Is there a bond in the 1sσg state of an electron and the charges 1.2 and 1.2?

An electron in ℝ³ has H = −½Δ − 1.2/r_A − 1.2/r_B in atomic units, with A and B fixed R apart. In ξ = (r_A+r_B)/R and η = (r_B−r_A)/R, the level that becomes 1s in the united atom, 1sσg, has axial angular momentum m = 0, no node in ξ and no node in η. With its energy E(R), does W = E + 1.44/R have a well, or dip under its limit at infinite R?

Bounds are rounded outwards (lower ones down, upper ones up), with the well's depth and R²E rounded down, distances after "good to" up, and chords' coefficients to the nearest. The percentage comes from the printed numbers.

At large R, 1sσg becomes the symmetric pair of n = 1 parabolic states with n₁ = 0, n₂ = 0, at −18/25. There W ≈ −18/25 + 6/(25R) (uncertified), which repels at long range through the charges 1.2 and 0.2 of the fragments.

With E = −2p²/R², 2r_Ar_B(H−E) is the sum of X = −∂(ξ²−1)∂ + p²(ξ²−1) − 2.4Rξ on ξ > 1 and Y = −∂(1−η²)∂ + p²(1−η²) on |η| < 1. X's lowest eigenvalue α and Y's lowest β grow with p and cancel at the level, so 1sσg lies above a trial energy exactly when α + β > 0 there. On Laguerre and Legendre series, X and Y are diagonal plus a sum of squares. Dropping the squares beyond a cut gives exact floors under α and β, and zeroing the coefficients beyond it gives ceilings.
An uncertified scan of the curve suggests three distances, and their energies the trial value W = −0.737, where p² = 0.72R + 0.3685R²:
R = 1.5, p² ≈ 1.9091: α ≥ −1.16 and β ≥ 1.21, so α + β ≥ 0.05.
R = 2, p² ≈ 2.9140: α ≤ −1.812 and β ≤ 1.807, so α + β ≤ −0.005.
R = 2.5, p² ≈ 4.1031: α ≥ −2.456 and β ≥ 2.460, so α + β ≥ 0.004.
So W is under −0.737 at 2 but above it at 1.5 and 2.5, and has a minimum between. Shorter cuts at N Laguerre and L Legendre terms of the right parity show how many that takes:
N | L | W(1.5) ≥ | W(2) ≤ | W(2.5) ≥ | well? | time
2 | 2 | −0.7083 | −0.7387 | −0.7590 | undecided | 5 ms
2 | 3 | −0.7048 | −0.7389 | −0.7360 | yes | 5 ms
3 | 3 | −0.7044 | −0.7390 | −0.7358 | yes | 4 ms

Closer triples narrow it. W(2.1) is at least 0.00094 under W(2) and 7.8×10⁻⁵ under W(2.2). W(2.14) is at least 1.9×10⁻⁵ under W(2.12) and 1.7×10⁻⁵ under W(2.16). W(2.14) is at least 2.1×10⁻⁷ under W(2.138) and 1.4×10⁻⁷ under W(2.142). So a minimum lies within 0.002 of 2.14, where W ≤ −0.74006.

Here are more enclosures along 1sσg. The kinetic energy T, and W's slope, which the virial theorem gives as −(W+T)/R from unrounded values, are uncertified.
R | E | W + 18/25 | T | slope
1.3 | [−1.7697, −1.7696] | [0.0579, 0.0581] | 1.03 | −0.28
1.7 | [−1.5736, −1.5735] | [−0.0066, −0.0064] | 0.855 | −0.076
2.1 | [−1.4257, −1.4256] | [−0.0200, −0.0198] | 0.748 | −0.0039
2.7 | [−1.2644, −1.2643] | [−0.0111, −0.0109] | 0.663 | 0.025
3.4 | [−1.1363, −1.1362] | [0.0072, 0.0074] | 0.630 | 0.024
5.4 | [−0.9543, −0.9542] | [0.0323, 0.0325] | 0.673 | 0.0027
5.94 | [−0.9294, −0.9293] | [0.0330, 0.0332] | 0.687 | −9×10⁻⁶

To cover the gaps between these points, note that the product RE falls as R grows, with slope −T. So a floor under E at R keeps W ≥ −0.76 inwards as far as (RE + 1.44)/(−0.76):
E(5.94) ≥ −0.93 gives RW ≥ −4.0842, good to 5.38.
E(5.38) ≥ −0.956 gives RW ≥ −3.70328, good to 4.88.
E(4.88) ≥ −0.986 gives RW ≥ −3.37168, good to 4.44.
E(4.44) ≥ −1.019 gives RW ≥ −3.08436, good to 4.06.
E(4.06) ≥ −1.054 gives RW ≥ −2.83924, good to 3.74.
E(3.74) ≥ −1.091 gives RW ≥ −2.64034, good to 3.48.
E(3.48) ≥ −1.125 gives RW ≥ −2.475, good to 3.26.
E(3.26) ≥ −1.158 gives RW ≥ −2.33508, good to 3.08.
E(3.08) ≥ −1.189 gives RW ≥ −2.22212, good to 2.93.
E(2.93) ≥ −1.217 gives RW ≥ −2.12581, good to 2.8.
In all, 35 steps reach 0, the shortest 0.052 long at R = 2.06. W ≥ −0.743 takes 96 steps (0.2 s). W ≥ −0.7405 takes 253 steps (0.6 s).

As the lowest level of its symmetry, 1sσg also has a concave R²E, since in lengths scaled by R it is the minimum of expectation values that are linear in R. So its chords are floors. W ≥ −0.743 takes 10 chords, among them (coefficients rounded)
1.5 to 1.7: R²E from −3.7449 to −4.548, so W ≥ 2.27835/R² − 2.5755/R ≥ −0.7267
1.7 to 2: R²E from −4.548 to −5.837, so W ≥ 2.75633/R² − 2.85667/R ≥ −0.7402
2 to 2.2: R²E from −5.837 to −6.75, so W ≥ 3.293/R² − 3.125/R ≥ −0.7414
2.2 to 2.5: R²E from −6.75 to −8.199, so W ≥ 3.876/R² − 3.39/R ≥ −0.7413
2.5 to 3: R²E from −8.199 to −10.828, so W ≥ 4.946/R² − 3.818/R ≥ −0.7369
The closer floor −0.74011 takes 14 chords.

So the least W for R ≤ 5.94 is in [−0.74011, −0.74006], a gap of 0.25% of the depth 0.0200 that comes next. 1sσg is bound by at least 0.0200 hartree (0.54 eV) against −18/25, behind a barrier that rises at least 0.033 above that limit, as W(5.94) ≥ −0.6869. Multiplying both charges by t, at R/t, multiplies E by t² and the repulsion by t³, so it stays bound for t < 1 + 0.0200×2.14/1.44, which is at least 1.029.